Casimir bounds for a Heisenberg magnet on an infinite stub chain

Site i has spin sᵢ and spin vector Sᵢ (ħ = 1). H is the sum of h over all shifts of the site numbers by multiples of 3. Enclose the ground-state energy per cell, e₀, for
  (a) h = 2S₁·S₂ + 3S₁·S₃ + 3S₃·S₄, with all spins 1/2
  (b) h = 3S₁·S₂ + 2S₁·S₃ − S₃·S₄, with spin 1/2 on sites 1 and 3; 3/2 on site 2
  (c) h = −S₁·S₂ + 3S₁·S₃ + 2S₃·S₄, with spin 5/2 on sites 1 and 2; 1/2 on site 3

Bounds are rounded outwards (lower ones down, upper ones up). Percentages come from the rounded numbers as printed.

(a) Giving each term its own lowest eigenvalue, e₀ ≥ −6. Larger blocks can do better, and the addition of angular momenta solves some of them. Translates of a term count as the same term.

If the spins of two groups of sites add up to p ≥ q, the scalar product of their spin vectors is at least −q(p + 1). Allowing stars (a site with some of its neighbours), write h as the sum of the left sides in
  S₄·(S₃ + S₆) ≥ −(1/2)·2 = −1
  2S₄·(S₃ + S₅ + S₆) ≥ −2·(1/2)·(5/2) = −5/2
The shared terms add up: 1 + 2 = 3 for S₃·S₄, S₁·S₃. So e₀ ≥ −7/2 = −3.5.

For an upper bound, take the state, repeated every three sites, with
  S₃ + S₅ (spin 1) and S₄ coupled to spin 1/2 up, with scalar product −1 and ⟨S₃ᶻ⟩ = ⟨S₅ᶻ⟩ = 1/3, ⟨S₄ᶻ⟩ = −1/6
In a group of sites at its largest spin p, Sᵢ acts as sᵢ/p times the group's spin, and an inner bond gives sᵢsⱼ. The moments follow from a rule: if spins p and q are coupled to total spin S with Sᶻ = S, the first has the mean z component [S(S+1) + p(p+1) − q(q+1)]/(2S + 2). A bond between separate factors of the state gives ⟨Sᵢᶻ⟩⟨Sⱼᶻ⟩. This gives ⟨h⟩ = 2·(−1/2) + 3·(−1/6)·(1/3) + 3·(−1/2) = −8/3 ≤ −2.6666.

Hence −3.5 ≤ e₀ ≤ −2.6666, a gap of 31% of the trial energy's depth below the spectrum's mean (at 0). A ring of 12 sites gives −3.169 (uncertified).

(b) Term by term, e₀ ≥ −11/2.

Allowing stars, write h as the sum of the left sides in
  −S₃·S₄ ≥ −1/4
  S₁·S₂ ≥ −(1/2)·(5/2) = −5/4
  2S₁·(S₂ + S₃) ≥ −2·(1/2)·3 = −3
Here 1 + 2 = 3 for S₁·S₂. So e₀ ≥ −9/2 = −4.5.

For an upper bound, take the state, repeated every six sites, with
  S₂ + S₃ (spin 2) and S₁ coupled to spin 3/2 down, with scalar product −3/2 and ⟨S₁ᶻ⟩ = 3/10, ⟨S₂ᶻ⟩ = −27/20, ⟨S₃ᶻ⟩ = −9/20
  S₅ + S₆ (spin 2) and S₄ coupled to spin 3/2 up, with scalar product −3/2 and ⟨S₄ᶻ⟩ = −3/10, ⟨S₅ᶻ⟩ = 27/20, ⟨S₆ᶻ⟩ = 9/20
Two cells give e₀ ≤ [3·(−9/8) + 2·(−3/8) − (−9/20)·(−3/10) + 3·(−9/8) + 2·(−3/8) − (9/20)·(3/10)]/2 = −4.26.

Hence −4.5 ≤ e₀ ≤ −4.26, a gap of 5.6% of the trial energy's depth below the spectrum's mean (at 0). A ring of 9 sites gives −4.316.

(c) Term by term, e₀ ≥ −15.

Allowing stars, write h as the sum of the left sides in
  −S₁·S₂ ≥ −25/4
  S₁·S₃ ≥ −(1/2)·(7/2) = −7/4
  2S₃·(S₁ + S₄) ≥ −2·(1/2)·6 = −6
Here 1 + 2 = 3 for S₁·S₃. So e₀ ≥ −14.

For an upper bound, take the state, repeated every six sites, with
  S₁ + S₄ (spin 5) and S₃ coupled to spin 9/2 up, with scalar product −3 and ⟨S₁ᶻ⟩ = ⟨S₄ᶻ⟩ = 27/11, ⟨S₃ᶻ⟩ = −9/22
  S₂ᶻ = S₅ᶻ = 5/2, S₆ᶻ = −1/2
Two cells give e₀ ≤ [−(27/11)·(5/2) + 3·(−3/2) + 2·(−3/2) − (27/11)·(5/2) + 3·(27/11)·(−1/2) + 2·(−1/2)·(27/11)]/2 = −285/22 ≤ −12.9545.

Hence −14 ≤ e₀ ≤ −12.9545, a gap of 8.1% of the trial energy's depth below the spectrum's mean (at 0). A ring of 6 sites gives −13.616.